Resonant atoms and molecules on the simple orthorhombic lattice at filling 1

Each site of the infinite simple orthorhombic lattice holds any number of atoms a and molecules b, with n = n_a + 2n_b. A site has 2 a-axis bonds, 2 b-axis bonds and 2 c-axis bonds.
H = −Σ_a-axis K_ij − ¼ Σ_b-axis K_ij − 3 Σ_c-axis K_ij + Σ u_i, with K_ij = a_i†a_j + ½b_i†b_j + h.c. and u = 15n(n − 1) − (15/2)(b†a² + h.c.).
Bound e, the lowest energy per site at mean density ⟨n⟩ = 1.

Bounds and percentage ranges are rounded outwards (lower ends down, upper ends up), and the tail's coefficients down. Gaps and other percentages come from the printed numbers.

Anderson's bound writes H as a sum of overlapping cluster Hamiltonians h, each at least its lowest level. A chemical potential handles the density: replacing u by v = u − 0.3n shifts e by −0.3. Each h conserves N = Σ n, so small N can be diagonalized (levels at or near the minimum are rounded down, to certified floors). For the tail of large N, h is bounded by a sum of one-site floors, since ±K_ij ≤ n_i + n_j, and b†a² + h.c. ≤ 4n_b + ¼n_a(n_a − 1) gives u ≥ −(225/8)n + (105/8)n².
An a-axis bond has h = −K₁₂ + (2/17)(v₁ + v₂). On |b, 0⟩, |a, a⟩, |a², 0⟩ (symmetrized) it is [503/170, 0, −(15/17)√2; 0, −6/85, −2; −(15/17)√2, −2, 294/85]. For N = 0…5 the lowest levels are 0, −1.035, −1.0432, 0.479, 3.261, 7.949. For whole n the floor is (105/68)n² − 4.3442n ≥ 5n − 14.136 on each end, so h ≥ 5N − 28.272, which is at least 1.728 from N = 6 on.
A b-axis bond has 1/4 times the h of an a-axis bond.
A c-axis bond has 3 times the h of an a-axis bond.
So e ≥ 0.3 − 1.0432 − 0.2608 − 3.1296 ≥ −4.134.

Trial states bound e from above. The best Gutzwiller product of one-site states that was found has probabilities P(0), P(1), … ≈ 0.145, 0.714, 0.137, 0.004, <0.001, … with |⟨a⟩| = 0.77 and |⟨b⟩| = 0.08. From its unrounded amplitudes, on-site energy 3.405 and hopping −5.065 give e ≤ −1.660. Products of clusters of 2 sites, holding 1/2 of the c-axis bonds, give −1.807. Those of 4 sites, holding 3/4 of the c-axis bonds, give −1.895.

In the table, a cluster's bonds first have equal weights within a class, each with its share of its ends. Then each u, n and bond gets its own weight. The chemical potential is optimized for every entry. Sectors up to the listed N are certified one by one, on symmetric states, which hold the lowest level by Perron–Frobenius. Gaps from the reweighted bounds to −1.895 are relative to T = 5.10, the size of the hopping energy in the cluster product.
clusters | sites | N ≤ | states in the largest sector | e ≥ (equal) | e ≥ (reweighted) | gap | seconds
bonds | 2, 2, 2 | 18 | 195 | −4.134 | −4.134 | 44% | 0.5
pairs of adjacent bonds of one class | 3, 3, 3 | 10 | 332 | −3.349 | −3.281 | 27% | 0.7
4-rings | 4, 4, 4 | 12 | 1722 | −3.384 | −3.090 | 23% | 0.8

Once averaged over the lattice's symmetries, a state has the same ⟨n⟩, ⟨u⟩ and ⟨K⟩ throughout each class, and reweighting exploits that. The optimum of the equally weighted 4-rings has these uncertified averages (leaving out a cluster whose bonds' best weights are nearly 0, where any missing share lies):
part | averages | its best share of the class's u or K
α: 4 sites of degree 2 | ⟨n⟩ = 1.00, ⟨u⟩ = 2.50 | 0.80
2 a-axis bonds α–α | ⟨K⟩ = 1.00 | 1.00
2 c-axis bonds α–α | ⟨K⟩ = 1.44 | 0.80
β: 4 sites of degree 2 | ⟨n⟩ = 1.00, ⟨u⟩ = 2.37 | 0.20
2 b-axis bonds β–β | ⟨K⟩ = 0.41 | 0.99
2 c-axis bonds β–β | ⟨K⟩ = 1.51 | 0.20
After reweighting, ⟨u⟩ = 2.56 on sites, ⟨K⟩ = 1.09 on a-axis bonds, ⟨K⟩ = 1.43 on c-axis bonds and ⟨K⟩ = 1.09 on b-axis bonds. Leaving the weights of n, of u or of the bonds unoptimized gives −3.135, −3.336 or −3.384. With all weights free, also making equivalent sites agree on every P(n) up to n = 4 adds nothing visible. Thus −3.090 ≤ e ≤ −1.895, and the Gutzwiller bound is too high by 4.6% to 29% of T.

With the hopping scaled by s, using reweighted 4-rings:
s | e ≥ | Gutzwiller e ≤
1/4 | −0.203 | 0.000
1/2 | −0.811 | −0.0005
3/4 | −1.798 | −0.552
5/4 | −4.596 | −3.033
3/2 | −6.244 | −4.566
2 | −9.800 | −7.923
As e is concave in s, the true hopping energy at s = 1 is at least (−9.8 + 1.895)/1 = −7.905 and at most (−1.895 + 0.203)/0.75 = −2.256.